Two strictly correlated electrons in an exponential dot with a dome-shaped core

In the continuous plane, two electrons have a density ρ that is the sum of a part ∝ √(1 − r²/4) for r < 2, holding 0.25, and a part ∝ exp(−r), holding 1.75. Pairs at distance d repel with w = 1/d. V is the least mean repulsion of any plan, a joint distribution of the two positions with density ρ.

Bounds on the repulsion are rounded outwards (lower ones down, upper ones up). Gaps come from the printed numbers.

The distance is at most r₁ + r₂, with equality on opposite sides of the centre. Its mean is therefore at most ∫rρ ≈ 0.25·1.178 + 1.75·2 ≈ 3.795, and as w is falling and convex, V ≥ w(∫rρ) ≥ 0.263. Placing the second electron at −r₁ gives V ≤ ∫ρ/(4r) ≤ 0.512. Convexity also makes it best to match small radii with large ones, since swapping partners brings two distances closer together whenever one pair has both larger radii. With N(r) the mean number within r, the optimal plan has N(r₁) = t and N(r₂) = 2 − t, for t uniform in (0, 1). The two radii meet at r = 1.56.

To bound its energy, cut t into K equal slices. Since w is convex, a pair's mean repulsion in a slice is at least w at its mean distance (Jensen), and at most the chord of w there, drawn across all distances that the positions' ranges allow (w at the least, if they are unbounded). For K = 5, with the chords from unrounded radii:
t | inner radius | outer radius | mean distance | repulsion ≥ | ≤
0 to 0.2 | 0 to 0.530 | 3.72 to ∞ | 0.3392 + 4.933 | 0.1896 | 0.2688
0.2 to 0.4 | 0.530 to 0.810 | 2.81 to 3.72 | 0.6744 + 3.221 | 0.2567 | 0.2627
0.4 to 0.6 | 0.810 to 1.06 | 2.25 to 2.81 | 0.93708 + 2.5157 | 0.2896 | 0.2938
0.6 to 0.8 | 1.06 to 1.31 | 1.85 to 2.25 | 1.1848 + 2.0316 | 0.3109 | 0.3141
0.8 to 1 | 1.31 to 1.56 | 1.56 to 1.85 | 1.435 + 1.701 | 0.3188 | 0.3213

Averaging over the slices, with the last upper bound standing for V in gap/V:
K | V ≥ | V ≤ | gap/V | time
1 | 0.263 | 0.640 | 137% | <0.01 s
2 | 0.269 | 0.365 | 35% | <0.01 s
5 | 0.27312 | 0.29214 | 6.9% | 0.01 s
20 | 0.27431 | 0.27647 | 0.79% | 0.03 s
100 | 0.274487 | 0.274705 | 0.079% | 0.2 s
500 | 0.2745058 | 0.2745321 | 0.0096% | 0.7 s

The dual certificate is the Kantorovich potential u, with u′(r) = w′(r + f), where f is the partner's radius, and u(∞) = 0. Then u(r₁) + u(r₂) − w(d) is greatest on the plan, where it equals 0.533, so V = ∫ρu − 0.533. Uncertified values:
r | N(r) | f | w(r + f) | u(r) | u(f)
0.1 | 0.009 | 7.38 | 0.134 | 0.532 | 0.135
0.24 | 0.048 | 5.45 | 0.176 | 0.528 | 0.180
0.45 | 0.151 | 4.08 | 0.221 | 0.520 | 0.234
0.68 | 0.303 | 3.187 | 0.259 | 0.507 | 0.285
0.87 | 0.446 | 2.66 | 0.283 | 0.493 | 0.323
1.1 | 0.631 | 2.18 | 0.305 | 0.473 | 0.366
1.2 | 0.712 | 1.996 | 0.313 | 0.463 | 0.383
1.4 | 0.873 | 1.738 | 0.319 | 0.443 | 0.409
1.6 | 1.027 | 1.528 | 0.320 | 0.423 | 0.430
2 | 1.289 | 1.198 | 0.313 | 0.382 | 0.463
2.8 | 1.596 | 0.816 | 0.277 | 0.313 | 0.497
4.1 | 1.852 | 0.445 | 0.220 | 0.233 | 0.520